A lower bound worked in full for P₂⁺, (3e, 4o)

The bond length is set to 1.98 Å. H is the Coulomb Hamiltonian of 3 electrons in the 4 natural orbitals of a ²B₃u CASSCF/cc-pVDZ solution, with 13 inner orbitals (5 ag, 1 b₂g, 1 b₃g, 4 b₁u, 1 b₂u, 1 b₃u) kept full.

Orbitals (D2h labels; main atomic weights):
1 (b₂u): π; P 3p 98%
2 (b₃u): π; P 3p 97%
3 (b₃g), 4 (b₂g): π*; P 3p 99%

With E_pq = Σ_σ a†_pσ a_qσ, and leaving out the constant energy of the nuclei and inner orbitals, H = Σ h_pq E_pq + ½ Σ (pq|rs)(E_pq E_rs − δ_qr E_ps). The integrals below, rounded to whole millihartrees (mEh), define this finite model, whose lower bounds say nothing about the continuum. Those not related to them by permutation symmetry are zero.
h₁₁ = −1306, h₂₂ = −1309, h₃₃ = −1112, h₄₄ = −1113
(11|11) = 359, (22|22) = 363, (33|33) = 361, (44|44) = 364, (11|22) = 329, (11|33) = 351, (11|44) = 324, (22|33) = 323, (22|44) = 353, (33|44) = 331
(12|12) = 16, (13|13) = 104, (14|14) = 11, (23|23) = 11, (24|24) = 103, (34|34) = 16
(12|34) = 14, (13|24) = 81, (14|23) = 11

Enclose its lowest doublet energy E by a trial state and a certificate short enough to check.

Energy bounds are rounded outwards (lower ones down, upper ones up), and floors on eigenvalues and the certificate's constant are rounded down. Gaps come from the printed energies.

The determinant Φ with occupations |2100⟩ has E₀ = 2h₁₁ + h₂₂ + (11|11) + 2(11|22) − (12|12) = −2920. These orthogonal functions have its spin:
E₃₁²Φ/2, with coupling to Φ (13|13) = 104, lies −2h₁₁ + 2h₃₃ − (11|11) + (33|33) − 2(11|22) + 2(22|33) + (12|12) − (23|23) = 383 above it
E₃₁E₄₂Φ, with squared norm 2 and coupling to Φ 2(13|24) − (14|23) = 151
On Φ and these, H − E₀ has the lower triangle [0; 104, 383; 151, 148, 971]. The coefficients 1, −0.21, −0.11 give E ≤ −2920 − 41.423/1.0683 ≤ −2958.77. Full CI, which is numerically exact, gives E ≤ −2959.796, so the correlation energy E₀ − E is 39.796 mEh.

On 3 electrons, H is a sum over pairs of K = (h + h′)/2 + v, where h and h′ act on the pair's two electrons and v is their repulsion. A doublet has on average 1.5 singlet and 1.5 triplet pairs. Each costs at least K's lowest eigenvalue for its spin (the D condition). The normalized pair 11 has 2×(−1306)/2 + 359 = −947.0, and 12 has (−1306 − 1309)/2 + 329 ± 16. Here are K's blocks, as rounded lower triangles, each with a floor on its eigenvalues that was proved by exact elimination.
Singlet 11, 22, 33, 44: [−947.0; 16.0, −946.0; 104.0, 11.0, −751.0; 11.0, 103.0, 16.0, −749.0] ≥ −999.3
Singlet 12, 34: [−962.5; 92.0, −765.5] ≥ −998.8
Singlet 13, 24: [−754.0; 25.0, −755.0] ≥ −779.6
Singlet 14, 23: [−874.5; 95.0, −876.5] ≥ −970.6
Triplet 12, 34: [−994.5; 70.0, −797.5] ≥ −1016.9
Triplet 13, 24: [−962.0; 3.0, −961.0] ≥ −964.6
Triplet 14, 23: [−896.5; −67.0, −898.5] ≥ −964.6
So E ≥ −1.5×999.3 − 1.5×1016.9 = −3024.3, a gap of 162% of the correlation energy.

Holes give the Q condition. The full shell has the Fock elements F₁₁ = −1306 + 359 + 2×329 − 16 + 2×351 − 104 + 2×324 − 11 = 930, F₂₂ = −1309 + 363 + 2×329 − 16 + 2×323 − 11 + 2×353 − 103 = 934, F₃₃ = −1112 + 361 + 2×351 − 104 + 2×323 − 11 + 2×331 − 16 = 1128 and F₄₄ = −1113 + 364 + 2×324 − 11 + 2×353 − 103 + 2×331 − 16 = 1137, and the energy tr(h + F) = −711. Its 5 holes have −F for h and the same repulsion, and form 4 singlet and 6 triplet pairs.
Singlet 11, 22, 33, 44: [−106.0; 16.0, −104.0; 104.0, 11.0, −203.0; 11.0, 103.0, 16.0, −204.5] ≥ −275.3
Singlet 12, 34: [−121.0; 92.0, −219.3] ≥ −274.5
Singlet 13, 24: [−59.5; 25.0, −61.8] ≥ −85.7
Singlet 14, 23: [−181.8; 95.0, −181.5] ≥ −276.7
Triplet 12, 34: [−153.0; 70.0, −251.3] ≥ −287.7
Triplet 13, 24: [−267.5; 3.0, −267.8] ≥ −270.7
Triplet 14, 23: [−203.8; −67.0, −203.5] ≥ −270.7
So E ≥ −711 − 4×276.7 − 6×287.7 = −3544.0, a gap of 1468%.

Subtracting squares first does better. Let γ_pq = ⟨E_pq⟩ and Γ_pq,rs = Σ_στ ⟨a†_pσ a†_qτ a_sτ a_rσ⟩ = Γ_qp,sr = Γ_rs,pq in a real state, so that ⟨H⟩ = Σ h_pq γ_pq + ½ Σ (pr|qs) Γ_pq,rs. ‖B‖² is ⟨B†B⟩ summed over any spin components, and P†_pq = a†_p↑a†_q↓ + a†_q↑a†_p↓ (one term if p = q).
s₁ = ‖E₁₃ + 0.95E₂₄ + 0.32E₃₁ + 0.31E₄₂‖² = 0.1024γ₁₁ + 0.0961γ₂₂ + γ₃₃ + 0.9025γ₄₄ + 1.1024Γ₁₃,₃₁ + 0.9986Γ₂₄,₄₂ + 0.64Γ₁₁,₃₃ + 1.228Γ₁₂,₃₄ + 2.0984Γ₁₄,₃₂ + 0.589Γ₂₂,₄₄
s₂ = ‖P†₂₂ + 0.99P†₁₁ + 0.16P†₃₃ + 0.15P†₄₄‖² = 2.0282 − 0.9801γ₁₁ − γ₂₂ − 0.0256γ₃₃ − 0.0225γ₄₄ + 0.49005Γ₁₁,₁₁ + 0.5Γ₂₂,₂₂ + 0.0128Γ₃₃,₃₃ + 0.01125Γ₄₄,₄₄ + 0.99Γ₁₁,₂₂ + 0.1584Γ₁₁,₃₃ + 0.1485Γ₁₁,₄₄ + 0.16Γ₂₂,₃₃ + 0.15Γ₂₂,₄₄ + 0.024Γ₃₃,₄₄
s₃ = ‖E₂₄ − 0.95E₁₃ + 0.15E₄₂ − 0.14E₃₁‖² = 0.0196γ₁₁ + 0.0225γ₂₂ + 0.9025γ₃₃ + γ₄₄ + 0.9221Γ₁₃,₃₁ + 1.0225Γ₂₄,₄₂ + 0.266Γ₁₁,₃₃ − 0.565Γ₁₂,₃₄ − 1.942Γ₁₄,₃₂ + 0.3Γ₂₂,₄₄

In ⟨H⟩ − 107.6s₁ − 12s₂ − s₃, these coefficients change:
constant: −2.0282×12 ≥ −24.34
γ₁₁: −1306 − 0.1024×107.6 + 0.9801×12 − 0.0196×1 ≈ −1305.28
γ₂₂: −1309 − 0.0961×107.6 + 12 − 0.0225×1 ≈ −1307.36
γ₃₃: −1112 − 107.6 + 0.0256×12 − 0.9025×1 ≈ −1220.2
γ₄₄: −1113 − 0.9025×107.6 + 0.0225×12 − 1 ≈ −1210.84
Γ₁₁,₁₁: 179.5 − 0.49005×12 ≈ 173.62
Γ₁₃,₃₁: 104 − 1.1024×107.6 − 0.9221×1 ≈ −15.54
Γ₂₂,₂₂: 181.5 − 0.5×12 = 175.5
Γ₂₄,₄₂: 103 − 0.9986×107.6 − 1.0225×1 ≈ −5.47
Γ₃₃,₃₃: 180.5 − 0.0128×12 ≈ 180.35
Γ₄₄,₄₄: 182 − 0.01125×12 ≈ 181.87
Γ₁₁,₂₂: 16 − 0.99×12 = 4.12
Γ₁₁,₃₃: 104 − 0.64×107.6 − 0.1584×12 − 0.266×1 ≈ 32.97
Γ₁₁,₄₄: 11 − 0.1485×12 ≈ 9.22
Γ₁₂,₃₄: 162 − 1.228×107.6 + 0.565×1 ≈ 30.43
Γ₁₄,₃₂: 162 − 2.0984×107.6 + 1.942×1 ≈ −61.85
Γ₂₂,₃₃: 11 − 0.16×12 = 9.08
Γ₂₂,₄₄: 103 − 0.589×107.6 − 0.15×12 − 0.3×1 ≈ 37.52
Γ₃₃,₄₄: 16 − 0.024×12 ≈ 15.71
Sharing each, unrounded, among its equal moments gives new integrals, and a new K.
Singlet 11, 22, 33, 44: [−958.04; 4.12, −956.36; 32.97, 9.08, −859.50; 9.22, 37.52, 15.71, −847.11] ≥ −968.21
Singlet 12, 34: [−961.32; 26.22, −868.52] ≥ −968.22
Singlet 13, 24: [−927.28; 25.00, −911.57] ≥ −945.63
Singlet 14, 23: [−923.06; −16.92, −929.78] ≥ −943.68
Triplet 12, 34: [−993.32; 4.22, −900.52] ≥ −993.52
Triplet 13, 24: [−896.20; 3.00, −900.63] ≥ −902.15
Triplet 14, 23: [−945.06; 44.92, −951.78] ≥ −993.47
So E ≥ −24.34 − 1.5×968.22 − 1.5×993.52 = −2966.95, a gap of 18%, and with the short trial state −2966.95 ≤ E ≤ −2958.77.

What each square buys, with the weights optimized afresh each time:
square | E ≥ with those up to it | E ≥ with all but it
s₁ | −2976.9 | −3018.7
s₂ | −2967.0 | −2976.8
s₃ | −2967.0 | −2967.0

A semidefinite program over all squares of aa, a†a† and a†a (DQG) certifies −2966.27 (a gap of 16%, in 0.01 s). Adding T1 and T2′, the sums of two squares of cubic operators whose three-electron terms cancel, gives −2962.88 (a gap of 7.7%, in 0.03 s).